Two-electron density-matrix bounds for NHS₂, (14e, 11o)

The model geometry is planar C2v, with these bond lengths in Å: each N–S 1.63; N–H 1.03. Angle: S1–N–S2 132°. H is the Coulomb Hamiltonian of 14 electrons in the 11 natural orbitals of a ¹A₁ CASSCF/def2-SVP solution, with 13 inner orbitals (6 a₁, 1 a₂, 1 b₁, 5 b₂) kept full. This finite model is defined by its integrals in double precision, and its lower bounds say nothing about the continuum.

Orbitals (C2v labels; main atomic weights):
1 (b₂): mainly s; S 3s 88%
2 (a₁): mainly s; S 3s 89%
3 (a₁): σ(N–S, N–H); N 2s 53%, H 1s 19%
4 (a₁): σ(N–H); N 2p 55%, S 3p 22%
5 (b₂): σ(N–S); N 2p 54%, S 3p 43%
6 (b₁): π(N–S); N 2p 67%, S 3p 32%
7 (a₂): nonbonding π; S 3p 100%
8 (b₁): π*(N–S); S 3p 67%, N 2p 33%
9 (a₁): σ*(N–S); S 3p 56%, N 2s 18%
10 (b₂): σ*(N–S); S 3p 51%, N 2p 35%
11 (a₁): σ*(N–H); H 1s 57%, N 2p 18%

The determinant Φ with occupations |22222220000⟩ lies at −849.6963 hartree. E is H's lowest singlet eigenvalue, in millihartree (mEh) from there, and −E will be called the correlation energy. How closely does each positivity condition bound E, and what does it forbid?

Energy bounds are rounded outwards (lower ones down, upper ones up). The gaps and percentages that follow come from the printed numbers, and are rounded down where marked ≥.

⟨H⟩ is linear in the one- and two-electron density matrices (the moments), so its minimum under conditions that every state obeys is a lower bound, here certified in interval arithmetic. The minimizing moments are called the optimum. With annihilators a, occupations n = a†a and their total N, ⟨B†B⟩ ≥ 0 for any linear combination B of monomials aa (D), a†a† (Q) or a†a (G). For aaa (T1) or a†aa (T2), the three-electron terms cancel in ⟨B†B + BB†⟩ ≥ 0. The moments are spin-invariant, and obey the sum rules ⟨X(N − 14)⟩ = ⟨XS_z⟩ = 0 for X = 1 or a†a. So the 14 electrons form 28 singlet and 63 triplet pairs, and the 8 holes 10 and 18. The 1,075 distinct moments fill blocks of these sizes.
operators | A₁ | A₂ | B₁ | B₂
D, Q, spin 0 | 25 | 11 | 13 | 17
D, Q, spin 1 | 14 | 11 | 13 | 17
G, spin 0 | 39 | 22 | 26 | 34
G, spin 1 | 39 | 22 | 26 | 34
T1, spin 1/2 | 122 | 98 | 102 | 118
T1, spin 3/2 | 36 | 44 | 41 | 44
T2, spin 1/2 | 371 | 295 | 308 | 357
T2, spin 3/2 | 158 | 142 | 143 | 162

H couples Φ by V = 109 mEh to a function with occupations |22222202000⟩ that lies Δ = 286 above it, so those two alone reach about Δ/2 − √(V² + Δ²/4) = −37. Full CI (8,356 ¹A₁ functions) gives a state Ψ with the leading weights |22222220000⟩ 0.866, |22222202000⟩ 0.070, |22221121010⟩ 0.0082, |22222022000⟩ 0.0069, |22221211100⟩ 0.0054, |22212121100⟩ 0.0050 and occupations 1.998, 1.998, 1.981, 1.971, 1.965, 1.965, 1.843, 0.193, 0.034, 0.031, 0.022. Ψ proves E ≤ −155.702 and is numerically exact, so a lower bound's gap to that is its own slack. Among cheaper upper bounds, CISD (127 functions) gives −140.0, CISDT (730 functions) gives −144.6 and CISDTQ (2,561 functions) gives −154.94.

In the ladder, Pauli caps each spin orbital at one electron. An eigenvalue is the least value of a condition's mean square over B with coefficients of norm 1, and the last column has those below −10⁻⁵ of the next two conditions, at each optimum.
conditions | E ≥ | gap | gap over −E | seconds | eigenvalues
D | −15018 | 14862.298 | 9545% | 0.4 | Q −4.1, G −29
D+Pauli | −10889 | 10733.298 | 6893% | 0.4 | Q −1.0, G −11
DQ | −1019 | 863.298 | 554% | 0.4 | G −1.9, T1 −0.34
DG | −215.8 | 60.098 | 39% | 0.6 | Q −0.15, T1 −0.15
DQG | −179.5 | 23.798 | 15% | 0.7 | T1 −0.0080, T2 −0.013
DQG+T1 | −168.65 | 12.948 | 8.3% | 2.0 | T2 −0.0071
DQG+T2 | −156.751 | 1.049 | 0.67% | 17 | –
DQG+T1+T2 | −156.751 | 1.049 | 0.67% | 19 | –

D alone lets orbital 1 [mainly s] hold 4.72 electrons, and Pauli closes 28% of the D gap.

The D+Pauli optimum violates Q, for example on orbitals 2 [mainly s] and 3 [σ(N–S, N–H)]. For B = a†₂↑a†₃↑, B†B = (1−n₂↑)(1−n₃↑) = 1 − n₂↑ − n₃↑ + n₂↑n₃↑ has the rounded mean 0.000 in Ψ, but −0.911 in that optimum. In all, Q closes 92% of the D+Pauli gap. Imposing this inequality alone gives E ≥ −10878, or 0.1% of the gain from Q. All of Q on these 2 orbitals gives E ≥ −10739, or 1.5% of that gain.

The DQ optimum violates G, for example on orbitals 9 [σ*(N–S)] and 11 [σ*(N–H)]. For B = a†₉↑a₁₁↓, B†B = (1−n₉↑)n₁₁↓ = n₁₁↓ − n₉↑n₁₁↓ has the mean 0.010 in Ψ, but −0.155 in that optimum. In all, G closes 97% of the DQ gap. Imposing this inequality alone gives E ≥ −1015, or 0.5% of the gain from G. All of G on these 2 orbitals gives E ≥ −1010, or 1.1% of that gain.

The DG optimum violates Q, for example on orbitals 6 [π(N–S)], 7 [nonbonding π] and 8 [π*(N–S)]. Take B₁ = a†₈↑a†₈↓, B₂ = a†₇↑a†₇↓ and B₃ = a†₆↑a†₆↓.
rounded mean of | Ψ | DG
B₁†B₁ = (1−n₈↑)(1−n₈↓) = 1 − n₈↑ − n₈↓ + n₈↑n₈↓ | 0.891 | 0.788
B₂†B₂ = (1−n₇↑)(1−n₇↓) = 1 − n₇↑ − n₇↓ + n₇↑n₇↓ | 0.074 | 0.083
B₃†B₃ = (1−n₆↑)(1−n₆↓) = 1 − n₆↑ − n₆↓ + n₆↑n₆↓ | 0.008 | 0.013
B₁†B₂ = a₈↓a₈↑a†₇↑a†₇↓ = a†₇↑a†₇↓a₈↓a₈↑ | −0.253 | −0.267
B₁†B₃ = a₈↓a₈↑a†₆↑a†₆↓ = a†₆↑a†₆↓a₈↓a₈↑ | −0.081 | −0.143
B₂†B₃ = a₇↓a₇↑a†₆↑a†₆↓ = a†₆↑a†₆↓a₇↓a₇↑ | 0.022 | −0.044
For B = B₁ + 2B₂ + 2B₃, the last column gives ⟨B†B⟩ = 0.788 + 4×0.083 + 4×0.013 − 4×0.267 − 4×0.143 − 8×0.044 = −0.820, against 0.059 in Ψ. In all, Q closes 60% of the DG gap. Imposing this 3×3 block alone gives E ≥ −212.7, or 8.5% of the gain from Q. All of Q on these 3 orbitals gives E ≥ −209.2, or 18% of that gain.

The DQG optimum violates T1, for example on orbitals 3 [σ(N–S, N–H)], 4 [σ(N–H)], 8 [π*(N–S)] and 11 [σ*(N–H)]. Take B₁ = a₁₁↑a₈↑a₄↑ and B₂ = a₁₁↑a₈↑a₃↑ (braces are anticommutators).
rounded mean of | Ψ | DQG
{B₁†, B₁} = n₄↑n₈↑n₁₁↑ + (1−n₄↑)(1−n₈↑)(1−n₁₁↑) = 1 − n₄↑ − n₈↑ − n₁₁↑ + n₄↑n₈↑ + n₄↑n₁₁↑ + n₈↑n₁₁↑ | 0.0082 | 0.0092
{B₂†, B₂} = n₃↑n₈↑n₁₁↑ + (1−n₃↑)(1−n₈↑)(1−n₁₁↑) | 0.0027 | −0.0002
{B₁†, B₂} = [n₈↑n₁₁↑ − (1−n₈↑)(1−n₁₁↑)]a†₄↑a₃↑ = −(1 − n₈↑ − n₁₁↑)a†₄↑a₃↑ | −0.0040 | −0.0043
The last column's −0.0002 for B₂ is already impossible, and the cross term makes it worse. For B = B₁ + 2B₂, ⟨B†B + BB†⟩ = 0.0092 − 4×0.0002 − 4×0.0043 = −0.0088, against 0.0030 in Ψ. In all, T1 closes 46% of the DQG gap. Imposing this 2×2 block alone gains next to nothing. All of T1 on these 4 orbitals gives E ≥ −179.3, or 1.8% of the gain from T1.

The DQG optimum violates T2, for example on orbitals 5 [σ(N–S)], 7 [nonbonding π], 8 [π*(N–S)] and 9, 10 [σ*(N–S)]. Take B₁ = a†₇↓a₁₀↑a₉↑ and B₂ = a†₈↓a₁₀↑a₅↑.
rounded mean of | Ψ | DQG
{B₁†, B₁} = (1−n₇↓)n₉↑n₁₀↑ + n₇↓(1−n₉↑)(1−n₁₀↑) = n₇↓ − n₇↓n₉↑ − n₇↓n₁₀↑ + n₉↑n₁₀↑ | 0.895 | 0.896
{B₂†, B₂} = n₅↑(1−n₈↓)n₁₀↑ + (1−n₅↑)n₈↓(1−n₁₀↑) | 0.004 | 0.000
{B₁†, B₂} = [n₁₀↑ + (1−n₁₀↑)]a†₈↓a†₉↑a₇↓a₅↑ = a†₈↓a†₉↑a₇↓a₅↑ | 0.038 | 0.059
In the last column B₂ has a mean square of about zero, which by Cauchy–Schwarz leaves no room for such a cross term. For B = B₁ − 10B₂, ⟨B†B + BB†⟩ = 0.896 + 100×0.000 − 20×0.059 = −0.284, against 0.535 in Ψ. In all, T2 closes 96% of the DQG gap. Imposing this 2×2 block alone gains next to nothing. All of T2 on these 5 orbitals gives E ≥ −179.0, or 2.2% of the gain from T2.

The DQG+T1 optimum violates T2, for example on orbitals 4 [σ(N–H)], 5 [σ(N–S)] and 9, 10 [σ*(N–S)]. Take B₁ = a†₁₀↓a₉↑a₅↑, B₂ = a†₅↓a₅↑a₄↑ and B₃ = a†₉↓a₁₀↑a₅↑.
rounded mean of | Ψ | DQG+T1
{B₁†, B₁} = n₅↑n₉↑(1−n₁₀↓) + (1−n₅↑)(1−n₉↑)n₁₀↓ = n₁₀↓ + n₅↑n₉↑ − n₅↑n₁₀↓ − n₉↑n₁₀↓ | 0.0134 | 0.0137
{B₂†, B₂} = n₄↑n₅↑(1−n₅↓) + (1−n₄↑)(1−n₅↑)n₅↓ | 0.0108 | 0.0113
{B₃†, B₃} = n₅↑(1−n₉↓)n₁₀↑ + (1−n₅↑)n₉↓(1−n₁₀↑) | 0.0030 | 0.0013
{B₁†, B₂} = −[n₅↑ + (1−n₅↑)]a†₅↓a†₉↑a₁₀↓a₄↑ = −a†₅↓a†₉↑a₁₀↓a₄↑ | −0.0065 | −0.0073
{B₁†, B₃} = −[n₅↑ + (1−n₅↑)]a†₉↑a†₉↓a₁₀↓a₁₀↑ = −a†₉↑a†₉↓a₁₀↓a₁₀↑ | −0.0031 | −0.0032
{B₂†, B₃} = −[n₅↑ + (1−n₅↑)]a†₄↑a†₉↓a₁₀↑a₅↓ = −a†₄↑a†₉↓a₁₀↑a₅↓ | −0.0007 | −0.0016
For B = B₁ + B₂ + 2B₃, the last column gives ⟨B†B + BB†⟩ = 0.0137 + 0.0113 + 4×0.0013 − 2×0.0073 − 4×0.0032 − 4×0.0016 = −0.0036, against 0.0080 in Ψ. In all, T2 closes 92% of the DQG+T1 gap. Imposing this 3×3 block alone gives E ≥ −168.63, or 0.2% of the gain from T2. All of T2 on these 4 orbitals gives E ≥ −168.60, or 0.4% of that gain.

The optima's moments, here and above, are uncertified. In this selection, n with no arrow counts both spins, and S is an orbital's spin.
rounded mean of | Ψ | DQG+T1+T2 | DQG+T1 | DQG | DQ
n₁ | 1.998 | 1.998 | 1.995 | 1.996 | 1.950
n₂ | 1.998 | 1.998 | 1.995 | 1.996 | 1.949
n₃ | 1.981 | 1.981 | 1.980 | 1.975 | 1.687
n₄ | 1.971 | 1.970 | 1.966 | 1.965 | 1.641
n₅ | 1.965 | 1.963 | 1.961 | 1.959 | 1.647
n₆ | 1.965 | 1.963 | 1.959 | 1.951 | 1.564
n₇ | 1.843 | 1.842 | 1.837 | 1.836 | 1.627
n₈ | 0.193 | 0.195 | 0.206 | 0.213 | 0.758
n₉ | 0.034 | 0.035 | 0.041 | 0.042 | 0.424
n₁₀ | 0.031 | 0.031 | 0.035 | 0.038 | 0.384
n₁₁ | 0.022 | 0.023 | 0.026 | 0.028 | 0.368
a†₈↑a†₈↓a₇↓a₇↑ | −0.253 | −0.252 | −0.258 | −0.253 | −0.123
a†₈↑a†₈↓a₆↓a₆↑ | −0.081 | −0.081 | −0.090 | −0.097 | −0.302
a†₁₀↑a†₁₀↓a₅↓a₅↑ | −0.061 | −0.062 | −0.066 | −0.072 | −0.352
S₆·S₈ | −0.011 | −0.011 | −0.011 | −0.009 | −0.026
S₅·S₁₀ | −0.011 | −0.011 | −0.012 | −0.012 | −0.026

So −156.751 ≤ E ≤ −155.702. CISD provably holds at least 140.0/179.5 ≥ 77.9% of the correlation energy by DQG, and 140.0/156.751 ≥ 89.3% by DQG+T1+T2.